7 repelling beads joined by 9 springs

Classical beads a to g move in three dimensions. Each of the springs ab, ac, bc, cd, cg, de, df, dg, ef has the energy r²/2, and each of the 21 pairs of beads adds 1/r, r being their distance. Springs can cross. Enclose the lowest energy E₀.

Bounds are rounded outwards (lower ones down, upper ones up), the best c down, and energies in other dimensions up. Unless stated otherwise, gaps come from the printed bounds.

For any w > 0, 1/r ≥ m(w) − wr²/2 with m = (3/2)w^(1/3), and equality at w = 1/r³. Giving each pair a weight w leaves Σ m(w) plus a quadratic form in the positions, with the matrix Ω = L − L(w), where L is the springs' graph Laplacian and L(w) that of the weights. So Ω ⪰ 0 proves E₀ ≥ Σ m(w).

Equal weights. The degrees are 2, 2, 4, 4, 2, 2, 2, and det(λ − L) = λ(λ − 3)²(λ² − 6λ + 3)(λ² − 6λ + 7). Its lowest nonzero root, 0.5505, must cover the eigenvalue 7w of L(w), so w = 0.07864 (rounded down) and E₀ ≥ 13.49.

Paths. There are 9, 8, 4 pairs at graph distances D = 1, 2, 3. Try w = c/D³. By Cauchy–Schwarz a pair's r² is at most D times the sum of r² along a shortest path, so it loads each spring there by c/D², shared equally among such paths. The loads, divided by c, are
cd: 1 + 4/4 + 4/9 = 2.4444
ac bc de df: 1 + 2/4 + 2/9 = 1.7222
cg dg: 1 + 2/4 = 1.5
ab ef: 1
Loads up to 1 keep Ω ⪰ 0, so c ≈ 0.4091. The unrounded c gives m ≈ 1.1135, 0.5568, 0.3712 and E₀ ≥ 15.96. Testing Ω directly allows c = 0.5296, for 17.39.

Free weights. E is convex in the Gram matrix of the beads, so its minimum in 6 dimensions is easy to find, and its unrounded distances give the best w, here rounded down.
pairs | D | r | w | m | r in 3D
ab ef | 1 | 0.963 | 1.11 | 1.5531 | 0.96
ac bc de df | 1 | 1.208 | 0.566 | 1.2408 | 1.21
cd | 1 | 1.479 | 0.309 | 1.0141 | 1.48
cg dg | 1 | 1.106 | 0.738 | 1.3555 | 1.11
ad bd ce cf | 2 | 2.610 | 0.0562 | 0.5746 | 2.61
ag bg eg fg | 2 | 2.176 | 0.097 | 0.6892 | 2.18
ae af be bf | 3 | 3.684 | 0.02 | 0.4072 | 3.62–3.75
Ω has the diagonal 0.131, 0.131, 1.709, 1.709, 0.131, 0.131, 0.136, and exact elimination finds only the positive pivots 0.131, 0.04, 0.144, 0.03, 0.01, 0.0007. So E₀ ≥ 18.478. Weights of 14 digits (<0.01 s) give 18.49196, and with the best of 150 descents in 3D,
18.49196 ≤ E₀ ≤ 18.49244.

Relative to the upper bound, the gap is 27% with equal weights, 14% with paths, 6.0% with the best c and 0.0026% with free weights. The relaxed optimum spans 4 dimensions (numerically), with Σx² = 14.2, 0.988, 0.464, 0.464 along its principal axes. The trial has Σx² = 14.2, 0.987, 0.927. Of the gap, from unrounded values, under 0.1% is the quadratic form Ω, and the tangents lose over 99.9%, led by the row of ae (99.9%). The best energies found in 1D (19.5519) and in 2D (18.5079) obey the same bound.